A Landau-level droplet of seven spin-polarized fermions at L = 64 with V₁, V₃ and V₅ repulsion: bounds from smaller clusters

Seven spin-polarized fermions in the plane are restricted to one Landau level, with orbitals of angular momentum 0, 1, 2, … and total angular momentum L = 64, which leaves 8,946 states. A pair of relative angular momentum m (odd) has the energy V_m = 1 at m = 1, 0.5 at m = 3, 0.25 at m = 5 and 0 beyond. Bound the least interaction energy E.

Bounds are rounded outwards (lower ones down, upper ones up), the certificate's constant down, and the first term of each S(x) up. Gaps come from the printed numbers.

The energy is Σ V_m n_m, where n_m ≥ 0 is the mean number of pairs with that m, so conditions on the n_m bound it from below. The m of the 21 pairs sum to 7/2 times the part of L that isn't in the centre of mass, so Σ m n_m ≤ 7·64/2 = 224, a mean m ≤ 32/3. That allows n₇ = 21, so it gives only E ≥ 0.

The guiding-centre structure factor at wave number √x is a mean square. Averaged over directions, that says S(x) = 3.5 exp(x/2) + Σ n_m L_m(x) ≥ 0, with Laguerre's L_m. With the first term rounded up, that optimum has S(0.5) ≈ 4.5 + 21·(−0.518) ≈ −6.4. Imposing it at 19 points up to x = 5 gives 1.55, at n₁ ≈ 1.02, n₃ ≈ 1.07, n₇ ≈ 13.39, n₂₁ ≈ 0.453 and n₂₃ ≈ 5.07 (rounded afterwards). The rounded certificate is V_m ≥ 0.5837 − 0.0331 m + 0.715 L_m(0.4) + 0.0459 L_m(0.5) + 0.00129 L_m(3) for m = 1, 3, …, 63, so E ≥ 21·0.5837 − 0.0331·224 − 0.715·4.28 − 0.0459·4.5 − 0.00129·15.69 ≥ 1.55.

Clusters give another bound. Let e_k(M) be the least energy of k particles with angular momentum M. Any k of the seven have the same energy per pair as the whole, and a mean internal M ≤ 64(k − 1)/6, so the lower convex hull of e_k over all M ≤ 64 bounds that energy. Only M near the mean are listed, but the hull also takes in the others, bounded by diagonalization or by the hull for k − 1.
k = 3, mean M ≤ 64/3: the bound on e₃(21) is already 0, so there is no gain.
k = 4, mean M ≤ 32: for M = 27 to 37, e₄ ≥ 0.5164, 0.5011, 0.5011, 0.258, 0.258, 0.258, 0.258, 0.1046, 0.1046, 0.1018, 0.1018. The hull rests on M = 30 and 34, so E ≥ (21/6)·[(1/2)·0.258 + (1/2)·0.1046] ≥ 0.63.

From above, the best single configuration, in the orbitals 1, 8, 9, 10, 11, 12, 13, has n₁, n₃, …, n₁₅ ≈ 1.78, 3.22, 1.95, 2.28, 2.35, 1.39, 1.10, 1.22 and, from all its unrounded n_m, E ≤ 3.88. Diagonalization gives 0.30, 3.55, 3.57, 3.06, 1.88, 1.27, 1.11, 1.15 and E ≤ 2.97, with one unit of L in the centre of mass.
bound | largest matrix | E ≥ | gap/2.97 | time
pairs | 1 | 0.00 | 100% | –
pairs and S(x) | 1 | 1.55 | 48% | 0.1 s
k = 3 | 56 | 0.00 | 100% | 30 ms
k = 4 | 411 | 0.63 | 79% | 0.2 s

For L = 61 to 66, the best of these methods, rerun at each L, put E in [1.90, 3.23], [1.78, 3.19], [1.67, 2.97], [1.55, 2.97], [1.44, 2.90], [1.32, 2.77].